¹¹Be in Elliott's model with Majorana exchange, spin–orbit coupling and pairing: Casimir bounds

¹¹Be is modelled as two protons and five neutrons in the p shell, a finite basis of three oscillator orbitals, outside ⁴He. In MeV,
H = −0.2 Q·Q − 0.2 M − 2 Σl·s − 0.4 P,
where Q = Σ √(16π/5) r²Y₂ is Elliott's quadrupole operator within the shell (oscillator length 1), M sums the exchange of positions over all pairs, Σl·s is the spin–orbit coupling, and P is isovector pairing, which has the eigenvalue 3 on one fully coherent L = S = 0 pair. Bound the ground-state energy E.

Bounds are rounded outwards (lower ones down, upper ones up). Gaps come from the printed numbers.

E is at least the sum of the terms' separate minima, which group theory bounds. Q·Q = 4C − 3L(L + 1) ≤ 4C, with the SU(3) Casimir C = λ² + μ² + λμ + 3λ + 3μ. The orbital symmetry is a Young diagram of 7 boxes, with at most four columns (for the four spin–isospin states), the first two holding at least 5. Its greatest C comes from giving its rows to orbitals (n_z, n_x, n_y) in an extreme order, with λ = Σ(n_z − n_x) and μ = Σ(n_x − n_y). For [4 2 1],
4·(1,0,0) + 2·(0,1,0) + (0,0,1) = (4, 2, 1), so (λ, μ) = (2, 1) and C = 16.
M is fixed by the diagram, as pairs in a row minus pairs in a column: 7 − 4 = 3.
The three diagrams are:
diagram | quanta | (λ, μ) | C | M | −0.8 C − 0.2 M
[4 2 1] | (4, 2, 1) | (2, 1) | 16 | 3 | −13.4
[3 3 1] | 3·(1,0,0) + 3·(0,1,0) + (0,0,1) = (3, 3, 1) | (0, 2) | 10 | 1 | −8.2
[3 2 2] | 3·(1,0,0) + 2·(0,1,0) + 2·(0,0,1) = (3, 2, 2) | (1, 0) | 4 | −1 | −3

Next, l·s is 1/2 in p3/2 and −1 in p1/2. Filling in that order with protons and with neutrons, Σl·s ≤ [2·(1/2)] + [4·(1/2) + 1·(−1)] = 2. The SO(5) quasi-spin Casimir gives P = (7 − v)(11 − v)/8 + [t(t + 1) − T(T + 1)]/2, when v nucleons of isospin t are unpaired. For T ≥ 3/2, its greatest values are 6 at (v, t, T) = (1, 1/2, 3/2), 4 at (3, 3/2, 3/2), 7/2 at (1, 1/2, 5/2) and 5/2 at (3, 1/2, 3/2). Together, E ≥ −13.4 − 2·2 − 0.4·6 = −19.8 MeV.

The density-matrix conditions DQG (⟨O†O⟩ ≥ 0 for O quadratic in the nucleon operators) and T1, T2 (⟨O†O + OO†⟩ ≥ 0 for cubic O), averaged over isospin with ⟨T²⟩ ≥ 15/4, treat the terms together. The caps Q·Q ≤ 64, M ≤ 3, Σl·s ≤ 2 and P ≤ 6 can be added to them. Gaps to the best upper bound are shares of the quadrupole energy's cap, 12.8 MeV, and the relaxations' means are uncertified.
method | bound | gap | ⟨Q·Q⟩ | ⟨M⟩ | ⟨Σl·s⟩ | ⟨P⟩ | time
separate minima | ≥ −19.80 | 23% | – | – | – | – | –
DQG | ≥ −22.11 | 41% | 82.79 | 4.60 | 0.80 | 7.58 | 30 ms
DQG, caps | ≥ −19.16 | 18% | 61.01 | 3.00 | 1.98 | 6.00 | 30 ms
DQG, T1, T2 | ≥ −20.83 | 31% | 73.49 | 3.86 | 1.26 | 7.10 | 70 ms
DQG, T1, T2, caps | ≥ −19.14 | 18% | 61.21 | 3.00 | 1.94 | 6.00 | 80 ms
Hartree–Fock | ≤ −13.48 | – | 42.27 | 2.55 | 1.46 | 4.00 | 60 ms
diagonalization | ≤ −16.84 | – | 55.32 | 2.80 | 1.47 | 5.68 | 7 ms

The DQG optimum exceeds Q·Q's cap by 18.79, M's cap by 1.6 and P's cap by 1.58. Adding one cap alone raises its bound to −19.89 for Q·Q, −19.53 for M and −21.57 for P, and the other changes nothing to these digits. With T1 and T2, the optimum exceeds Q·Q's cap by 9.49, M's cap by 0.86 and P's cap by 1.1. Bounding only the mean of T² admits states of lower isospin, for which these caps needn't hold. In the best trial state, the terms fall short of their caps by 0.2·(64 − 55.32) ≈ 1.74 MeV (Q·Q), 0.2·(3 − 2.80) ≈ 0.04 MeV (M), 2·(2 − 1.47) ≈ 1.06 MeV (Σl·s) and 0.4·(6 − 5.68) ≈ 0.13 MeV (P). In all, −19.14 ≤ E ≤ −16.84 MeV, with the lower bound from the row for DQG, T1, T2 and caps, whose own certificate isn't printed. Any other diagram raises the separate minima by at least 5.2, and E is at most 2.96 above them, so the ground state has weight at least 1 − 2.96/5.2 ≥ 0.43 in [4 2 1].